Casimir inequalities for a spin-(½, 5/2, 3/2, ½, 3/2) Heisenberg strip with five sites, one square and one pendant spin per cell

Each cell n ∈ ℤ has spins aₙ, bₙ, cₙ, dₙ and fₙ of lengths ½, 5/2, 3/2, ½ and 3/2 (ħ = 1), and

H = Σₙ [aₙ·bₙ + bₙ·dₙ + aₙ·cₙ + cₙ·dₙ + cₙ·fₙ + dₙ·aₙ₊₁].

Bound the ground-state energy per cell, e, in exact rationals by adding angular momenta.

Bounds and percentage ranges are rounded outwards (lower ends down, upper ends up), but a fraction's decimal after ≈ is rounded to the nearest. The gap and percentages come from the printed bounds.

Averaged over n, let x = ⟨aₙ·bₙ + bₙ·dₙ⟩/2, y = ⟨aₙ·cₙ + cₙ·dₙ⟩/2, z = ⟨cₙ·fₙ⟩ and u = ⟨dₙ·aₙ₊₁⟩, so that e = 2x + 2y + z + u. A block here is two groups of spins, with one coupling inside each and one between them. The pairs in a group of total length A add up to [A(A + 1) − Σs(s + 1)]/2, and groups of lengths A ≥ B have a scalar product in [−B(A + 1), AB]. A block's lowest level, averaged over its images under the lattice's symmetries, is a linear inequality on the means, and a linear program combines these.

Single bonds give x ≥ −7/4, y ≥ −5/4, z ≥ −15/4 and u ≥ −3/4, so e ≥ −7/2 − 5/2 − 15/4 − 3/4 = −21/2 = −10.5.

Blocks of three spins:
- a₁·(b₁ + c₁) ≥ −½×(4 + 1), so x + y ≥ −5/2 (the last optimum had −3).
- a₂·(d₁ + b₂) ≥ −½×(3 + 1), so x + u ≥ −2 (was −5/2).
- c₁·(d₁ + f₁) ≥ −3/2×(2 + 1), so y + z ≥ −9/2 (was −5).
Then e = (x + y) + (x + u) + (y + z) ≥ −5/2 − 2 − 9/2 = −9. An optimal point is x = −7/4, y = −3/4, z = −15/4, u = −1/4. Such blocks of four, five or six gain nothing in x, y, z and u alone.

All two-group blocks of up to six among seven consecutive spins (ordered a₁, b₁, c₁, d₁, f₁, a₂, …), with 22 unknowns, stay at −9.

From above, take products of blocks in which two groups at full length are coupled to their least total spin. The projection theorem gives the moments, and a bond between blocks has their product. Periods of 1 and 2 cells were searched.
- Single spins, repeated every two cells: point a₁, d₁, f₁, b₂, c₂ up and b₁, c₁, a₂, d₂, f₂ down. Then x = −5/4, y = −3/4, z = −9/4 and u = −1/4, so e ≤ −13/2 = −6.5.
- Pairs, repeated every two cells: couple b₁ with a₁ to total spin 2, pointing up, so that ⟨a₁·b₁⟩ = −7/4, ⟨bᶻ₁⟩ = 7/3 and ⟨aᶻ₁⟩ = −1/3; likewise b₂ with d₂, pointing down; couple c₁ with f₁ to a singlet, so that ⟨c₁·f₁⟩ = −15/4; likewise c₂ with f₂; point a₂ up and d₁ down. Then x = (−2×7/4 − 2×7/6)/4 = −35/24, y = 0, z = −15/4 and u = (−1/4 − 1/9)/2 = −13/72, so e ≤ −493/72 ≈ −6.8472.
- Up to five spins, repeated every two cells: couple b₁ + c₁ (spin 4) with a₁ + d₁ + f₁ (spin 5/2) to total spin 3/2, pointing up, so that, for example, ⟨a₁·b₁⟩ = −25/16, ⟨b₁·f₁⟩ = −75/16, ⟨a₁·c₁⟩ = −15/16, ⟨c₁·f₁⟩ = −45/16, ⟨bᶻ₁⟩ = 15/8, ⟨cᶻ₁⟩ = 9/8, ⟨aᶻ₁⟩ = −3/10 and ⟨fᶻ₁⟩ = −9/10; likewise b₂ + c₂ with a₂ + d₂ + f₂, pointing down. Then x = −25/16, y = −15/16, z = −45/16 and u = −9/100, so e ≤ −3161/400 = −7.9025.

Numerically, locally translation-invariant density matrices on 8 spins certify e ≥ −8.406 (3 s for the best cluster tried), and a matrix-product state of bond dimension 32 certifies e ≤ −8.364 (2 s). The gap between the rational bounds −9 and −3161/400 is 1.10, about 13% of |e| ≈ 8.364. By the numerical bounds, the rational lower bound's own error is 54 to 58% of that gap.

The matrix-product state has x = −1.609, y = −0.774, z = −3.411 and u = −0.187 (uncertified). Its excess over −9 is the sum of each inequality's slack times its multiplier:

inequality | slack | multiplier | product
x + y ≥ −5/2 | 0.117 | 1 | 0.117
x + u ≥ −2 | 0.204 | 1 | 0.204
y + z ≥ −9/2 | 0.315 | 1 | 0.315

These products, from the rounded means, add up to 0.636.

With coupling J on the u bonds, e = 2x + 2y + z + Ju. Other blocks then matter too:
- d₁·(b₁ + c₁ + a₂) ≥ −½×(9/2 + 1), so x + y + u ≥ −11/4.

J | optimal x, y, z, u | e ≥
0 to 2 | −7/4, −3/4, −15/4, −1/4 | −35/4 − (1/4)J
2 to 4 | −5/4, −3/4, −15/4, −3/4 | −31/4 − (3/4)J